A local energy with a node for a quartic single well

(a) A particle on the line has H = −d²/dx² + V with V = 2x⁴ + x³/4 (ħ²/2m = 1). E₀ < E₁ < … are its levels. Bound the excited level E₁.
(b) As in (a), with V = 2x⁴ + x³/2.

Bounds are rounded outwards (lower ones down, upper ones up). Gaps and percentages come from the rounded numbers as printed.

(a) Let ξ = P exp(−∫W dx) have one node. States that vanish at ξ's node form a subspace of codimension one, on which Barta's argument works on each side, so E₁ ≥ inf U with U = Hξ/ξ = V + W′ − W² + (2WP′ − P″)/P. W is chosen to cancel the pole, and primes mean d/dx.

Take P = x + 1/30 and W = 5x/3 + 1/18. Then
  2WP′ − P″ = 10x/3 + 1/9 = (10/3)(x + 1/30)
  V + W′ − W² = 2x⁴ + x³/4 − 25x²/9 − 5x/27 + 539/324
  U = 2x⁴ + x³/4 − 25x²/9 − 5x/27 + 1619/324
  U − 4 = 2x⁴ + x³/4 − 25x²/9 − 5x/27 + 323/324 = 2(x² + x/16 − 7/10)² + (83/5760)(x − 88/249)² + 1129/74700 ≥ 0
so E₁ ≥ 4.

Upper bound. The eigenvalues of H on any two-dimensional subspace, its Ritz values, lie above E₀ and E₁ in turn. Take φ = e^(−x²) and the orthogonal χ = xφ. Matrix elements are taken as (g, Hh) = ∫(g′h′ + Vgh). Averaging over the normalized φ², x is Gaussian with mean 0 and variance 1/4, so ⟨x⟩ = 0, ⟨x²⟩ = 1/4, ⟨x³⟩ = 0, ⟨x⁴⟩ = 3/16, ⟨x⁵⟩ = 0 and ⟨x⁶⟩ = 15/64. Then
  (φ, Hφ) = ⟨2x⁴ + x³/4 + 4x²⟩ = 3/8 + 1 = 11/8
  (φ, Hχ) = ⟨2x⁵ + x⁴/4 + 4x³ − 2x⟩ = 3/64
  (χ, Hχ) = ⟨2x⁶ + x⁵/4 + 4x⁴ − 4x² + 1⟩ = 15/32 + 3/4 − 1 + 1 = 39/32
  ‖χ‖² = ⟨x²⟩ = 1/4
The Ritz values solve (E − 11/8)(E − 39/8) = 9/1024, so E₀ ≤ 25/8 − √((7/4)² + 9/1024) = 25/8 − √3145/32 < 1.38 and E₁ ≤ 25/8 + √((7/4)² + 9/1024) = 25/8 + √3145/32 < 4.88.

So 4.00 ≤ E₁ ≤ 4.88, a gap of 26% of the spacing E₁ − E₀ (3.45). Numerically (uncertified) E₁ ≈ 4.779. On the same scale the lower bound misses it by 23%, and the upper by 2.9%.

(b) Take P = x + 1/15 and W = 5x/3 + 1/9. Then
  2WP′ − P″ = 10x/3 + 2/9 = (10/3)(x + 1/15)
  V + W′ − W² = 2x⁴ + x³/2 − 25x²/9 − 10x/27 + 134/81
  U = 2x⁴ + x³/2 − 25x²/9 − 10x/27 + 404/81
  U − 31/8 = 2x⁴ + x³/2 − 25x²/9 − 10x/27 + 721/648 = (x + 11/12)²[2(x − 19/24)² + 1/32] + (1/16)(x − 14/27)² + 3047/186624 ≥ 0
so E₁ ≥ 31/8 > 3.87.

Upper bound. Take φ = e^(−11x²/10) and the orthogonal χ = xφ. Averaging over the normalized φ², x is Gaussian with mean 0 and variance 5/22, so ⟨x⟩ = 0, ⟨x²⟩ = 5/22, ⟨x³⟩ = 0, ⟨x⁴⟩ = 75/484, ⟨x⁵⟩ = 0 and ⟨x⁶⟩ = 1875/10648. Then
  (φ, Hφ) = ⟨2x⁴ + x³/2 + 121x²/25⟩ = 75/242 + 11/10 = 853/605
  (φ, Hχ) = ⟨2x⁵ + x⁴/2 + 121x³/25 − 11x/5⟩ = 75/968
  (χ, Hχ) = ⟨2x⁶ + x⁵/2 + 121x⁴/25 − 22x²/5 + 1⟩ = 1875/5324 + 3/4 − 1 + 1 = 1467/1331
  ‖χ‖² = ⟨x²⟩ = 5/22
The Ritz values solve (E − 853/605)(E − 2934/605) = 1125/42592, so E₀ ≤ 3787/1210 − √((2081/1210)² + 1125/42592) < 1.41 and E₁ ≤ 3787/1210 + √((2081/1210)² + 1125/42592) < 4.86.

So 3.87 ≤ E₁ ≤ 4.86, a gap of 29% of the spacing E₁ − E₀ (3.43). Numerically (uncertified) E₁ ≈ 4.754. On the same scale the lower bound misses it by 26%, and the upper by 3.1%.